A sum of squares for two coupled anharmonic coordinates

(a) A particle in two dimensions has H = −∇² + V with V = x⁴/4 + y⁴/4 − x²y/4 + y² (ħ²/2m = 1). E₀ is its lowest energy. Enclose E₀ between a sum of squares and a Gaussian.
(b) As in (a), with V = x⁴/4 + y⁴/2 − x²y/4 + y².
(c) As in (a), with V = x⁴/4 + 4y⁴ − x²y/4 + y².

Bounds are rounded outwards (lower ones down, upper ones up). Gaps and percentages come from the rounded numbers as printed.

(a) For any real vector field W, H = ΣAᵢ†Aᵢ + U with Aᵢ = ∂ᵢ + Wᵢ and U = V + div W − |W|². So E₀ ≥ min U.

W = (2x/3, 2y/3) has div W = 4/3 and |W|² = 4x²/9 + 4y²/9, so
  U = x⁴/4 + y⁴/4 − x²y/4 − 4x²/9 + 5y²/9 + 4/3
    = (1/4)(x² − y/2 − 8/9)² + (1/4)(y² + 1/9)² + (7/16)(y − 16/63)² + 835/756
and E₀ ≥ 835/756 > 1.104.

W = (x/2, y) has div W = 3/2 and |W|² = x²/4 + y², so
  U = x⁴/4 + y⁴/4 − x²y/4 − x²/4 + 3/2
    = (1/4)(x² − y/2 − 1/2)² + (1/4)(y² − 1/2)² + (3/16)(y − 1/3)² + 65/48
and E₀ ≥ 65/48 > 1.354.

W = (3x/5, 11y/10 − 3/40) has div W = 17/10 and |W|² = 9x²/25 + 121y²/100 − 33y/200 + 9/1600, so
  U = x⁴/4 + y⁴/4 − x²y/4 − 9x²/25 − 21y²/100 + 33y/200 + 2711/1600
    = (1/4)(x² − y/2 − 18/25)² + (1/4)(y² − 31/50)² + (3/80)(y − 1/5)² + 58687/40000
and E₀ ≥ 58687/40000 > 1.467.

W = (3x/5, 11y/10 − x²/8) has div W = 17/10 and |W|² = x⁴/64 − 11x²y/40 + 9x²/25 + 121y²/100, so
  U = 15x⁴/64 + y⁴/4 + x²y/40 − 9x²/25 − 21y²/100 + 17/10
    = (15/64)(x² + 4y/75 − 296/375)² + (1/4)(y² − 11/25)² + x²/100 + (7/750)(y + 37/35)² + 5233/3500
and E₀ ≥ 5233/3500 > 1.495.

Upper bound. Let ψ² be Gaussian with variances (α, β) and mean (0, y₀), so that its kinetic energy is 1/(4α) + 1/(4β). Here ⟨V⟩ = 3α²/4 + y₀⁴/4 + 3y₀²β/2 + 3β²/4 − y₀α/4 + y₀² + β. With α = 3/5, β = 2/5 and y₀ = 0, E₀ ≤ (5/12 + 5/8) + (27/100 + 3/25 + 2/5) = 1099/600 < 1.832.

So 1.495 ≤ E₀ ≤ 1.832, a gap of 19% of the zero-point energy. Numerically (uncertified) E₀ ≈ 1.8044. On the same scale the lower bounds 1.104, 1.354, 1.467 and 1.495 miss it by 39%, 25%, 19% and 17%, and the upper by 1.5%.

(b) W = (2x/3, 2y/3) has div W = 4/3 and |W|² = 4x²/9 + 4y²/9, so
  U = x⁴/4 + y⁴/2 − x²y/4 − 4x²/9 + 5y²/9 + 4/3
    = (1/4)(x² − y/2 − 8/9)² + (1/2)(y² − 1/9)² + (29/48)(y − 16/87)² + 193/174
and E₀ ≥ 193/174 > 1.109.

W = (3x/5, 6y/5) has div W = 9/5 and |W|² = 9x²/25 + 36y²/25, so
  U = x⁴/4 + y⁴/2 − x²y/4 − 9x²/25 − 11y²/25 + 9/5
    = (1/4)(x² − y/2 − 18/25)² + (1/2)(y² − 16/25)² + (11/80)(y − 36/55)² + 9671/6875
and E₀ ≥ 9671/6875 > 1.406.

W = (2x/3, 7y/6 − 1/12) has div W = 11/6 and |W|² = 4x²/9 + 49y²/36 − 7y/36 + 1/144, so
  U = x⁴/4 + y⁴/2 − x²y/4 − 4x²/9 − 13y²/36 + 7y/36 + 263/144
    = (1/4)(x² − y/2 − 8/9)² + (1/2)(y² − 19/36)² + (5/48)(y − 2/15)² + 6427/4320
and E₀ ≥ 6427/4320 > 1.487.

W = (3x/5, 6y/5 − x²/8) has div W = 9/5 and |W|² = x⁴/64 − 3x²y/10 + 9x²/25 + 36y²/25, so
  U = 15x⁴/64 + y⁴/2 + x²y/20 − 9x²/25 − 11y²/25 + 9/5
    = (15/64)(x² + 8y/75 − 96/125)² + (1/2)(y² − 23/50)² + (13/750)(y + 72/65)² + 19951/13000
and E₀ ≥ 19951/13000 > 1.534.

Upper bound. Here ⟨V⟩ = 3α²/4 + y₀⁴/2 + 3y₀²β + 3β²/2 − y₀α/4 + y₀² + β. With α = 3/5, β = 2/5 and y₀ = 0, E₀ ≤ (5/12 + 5/8) + (27/100 + 6/25 + 2/5) = 1171/600 < 1.952.

So 1.534 ≤ E₀ ≤ 1.952, a gap of 22% of the zero-point energy. Numerically (uncertified) E₀ ≈ 1.9054. On the same scale the lower bounds 1.109, 1.406, 1.487 and 1.534 miss it by 42%, 26%, 22% and 19%, and the upper by 2.4%.

(c) W = (2x/3, 2y/3) has div W = 4/3 and |W|² = 4x²/9 + 4y²/9, so
  U = x⁴/4 + 4y⁴ − x²y/4 − 4x²/9 + 5y²/9 + 4/3
    = (1/4)(x² − y/2 − 8/9)² + 4(y² − 1/18)² + (15/16)(y − 16/135)² + 1349/1215
and E₀ ≥ 1349/1215 > 1.11.

W = (x/2, 2y) has div W = 5/2 and |W|² = x²/4 + 4y², so
  U = x⁴/4 + 4y⁴ − x²y/4 − x²/4 − 3y² + 5/2
    = (1/4)(x² − y/2 − 1/2)² + 4(y² − 5/12)² + (13/48)(y − 3/13)² + 809/468
and E₀ ≥ 809/468 > 1.72.

W = (2x/3, 5y/3 − 1/15) has div W = 7/3 and |W|² = 4x²/9 + 25y²/9 − 2y/9 + 1/225, so
  U = x⁴/4 + 4y⁴ − x²y/4 − 4x²/9 − 16y²/9 + 2y/9 + 524/225
    = (1/4)(x² − y/2 − 8/9)² + 4(y² − 89/360)² + 11y²/80 + 12227/6480
and E₀ ≥ 12227/6480 > 1.88.

Upper bound. Here ⟨V⟩ = 3α²/4 + 4y₀⁴ + 24y₀²β + 12β² − y₀α/4 + y₀² + β. With α = 3/5, β = 1/5 and y₀ = 0, E₀ ≤ (5/12 + 5/4) + (27/100 + 12/25 + 1/5) = 157/60 < 2.62.

So 1.88 ≤ E₀ ≤ 2.62, a gap of 29% of the zero-point energy. Numerically (uncertified) E₀ ≈ 2.569. On the same scale the lower bounds 1.11, 1.72 and 1.88 miss it by 57%, 33% and 27%, and the upper by 2.0%.